How low can the lattice energy of rigid-ion MnWO₄ be, over all crystal structures?

Ions are modelled as classical hard spheres with central point charges: Mn²⁺ of radius 0.85 Å, W⁶⁺ of radius 0.6 Å and O²⁻ of radius 1.4 Å. Two ions that don't overlap have the energy Z_i Z_j/r, with r in Å, so the unit is e²/(4πε₀ Å), about 14.4 eV. The radii only define a model, which needn't reproduce a real compound. Bound E₀, the infimum of the Ewald energy per formula unit over all periodic arrangements with the composition MnWO₄, at any density and with any cell.

Bounds are rounded outwards (lower ones down, upper ones up), and the separate crystals' energies up. Gaps come from the printed bounds, as does the final percentage saved, which is rounded up.

Onsager spreads each charge over its ion's surface. By Newton's theorem no pair energy changes, and the total with the self-energies Z²/(2R) is a nonnegative field energy. So E₀ ≥ −(4/0.85 + 36/0.6 + 16/1.4)/2 ≈ −(4.7059 + 60 + 11.4286)/2 ≥ −38.1. Shells of like sign may overlap, since that only lowers their repulsion. So the cations' shells can grow by δ if the anions' shrink by δ. The best δ solves 4/(0.85 + δ)² + 36/(0.6 + δ)² = 16/(1.4 − δ)², and δ = 0.62 gives E₀ ≥ −(4/1.47 + 36/1.22 + 16/0.78)/2 ≈ −(2.7211 + 29.5082 + 20.5128)/2 ≥ −26.38.

The contact distances are Mn–Mn 1.7, Mn–W 1.45, Mn–O 2.25, W–W 1.2, W–O 2, O–O 2.8, and the radius ratios are 0.61 and 0.43. Each structure type (or its antitype) below has its free parameters tuned within a range and is shrunk until ions touch. Only the nearest shells are listed.
type | O around Mn | O around W | touching, to 0.5% | volume (Å³) | E, at most
TlAlF₄ (c/a = 1.72) | 8 at 3.17, 8 at 3.98 | 6 at 2.00, 16 at 4.47 | W–O | 110 | −20.200
zircon (c/a = 1.05) | 4 at 2.25, 4 at 3.23 | 4 at 2.00, 4 at 3.74 | Mn–O, W–O | 110 | −18.967
The first is P4/mmm with a = 4.000 and c/a = 1.72, Mn at (1/2, 1/2, 1/2), W at (0, 0, 0), O at (0, 1/2, 0) and (0, 0, 0.291). Separate crystals, MnO (rock salt type, −3.1067) + WO₃ (ReO₃ type, −17.9079), give −21.014, which is lower.
The TlAlF₄ type lies 6.18 above the better smearing bound. No shells overlap in it, so all of that is field energy.

More generally, replace each pair energy by a smooth h_ij(r) that is no larger beyond contact. If the matrix of Fourier transforms ĥ_ij(k) is positive semidefinite, the sum of h over all pairs and self-pairs is a sum of squares over k, so E₀ ≥ −[h_MnMn(0) + h_WW(0) + 4h_OO(0)]/2. A semidefinite program takes h_ij as a Gaussian-smoothed pair energy plus a polynomial in r² times a Gaussian, and interval arithmetic verifies it. Its dual is the relaxed optimum, a set of neighbour shells (uncertified, and counted only above 0.02 neighbours) that no crystal need have. Gaps are relative to the best lattice energy found.
method | O touching Mn | O touching W | h_MnMn(0), h_WW(0), h_OO(0) | lower bound | gap | seconds (per Gaussian width)
ionic radii | – | – | 4.706, 60.000, 2.857 | −38.1 | 81% | –
shifted radii | – | – | 2.721, 29.508, 5.128 | −26.38 | 26% | –
degree 3 | 2.87 | 8.55 | 2.079, 21.544, 5.261 | −22.34 | 6.3% | 0.7
degree 7 | 2.55 | 8.04 | 2.0927, 21.6835, 4.9963 | −21.881 | 4.1% | 1.2
degree 15 | 2.57 | 7.93 | 2.092, 21.674, 4.978 | −21.839 | 3.9% | 2.7
degree 23 | 2.57 | 7.93 | 2.0921, 21.6739, 4.9771 | −21.838 | 3.9% | 4.2
So −21.838 ≤ E₀ ≤ −21.014.

nearest shells | relaxed optimum | TlAlF₄ type
Mn around Mn | 2.6 at 4.20, 2.93 at 5.11 | 4 at 4.00, 4 at 5.66
W around Mn | 2.51 at 3.96, 1.7 at 6.24 | 8 at 4.45, 16 at 7.20
O around Mn | 2.57 at 2.25, 7.54 at 4.14 | 8 at 3.17, 8 at 3.98
W around W | 9.79 at 3.71, 3.79 at 4.54 | 4 at 4.00, 4 at 5.66
O around W | 7.93 at 2.00, 26.3 at 3.89 | 6 at 2.00, 16 at 4.47
O around O | 12.2 at 2.80, 12.3 at 4.21 | 6 at 2.83, 0.5 at 2.88
Without the hard cores between like charges, the bound falls to −23.67, and the optimum has O–O pairs at 2.09.

So forming MnWO₄ from the separate crystals above can save at most 4.0% of their lattice energy.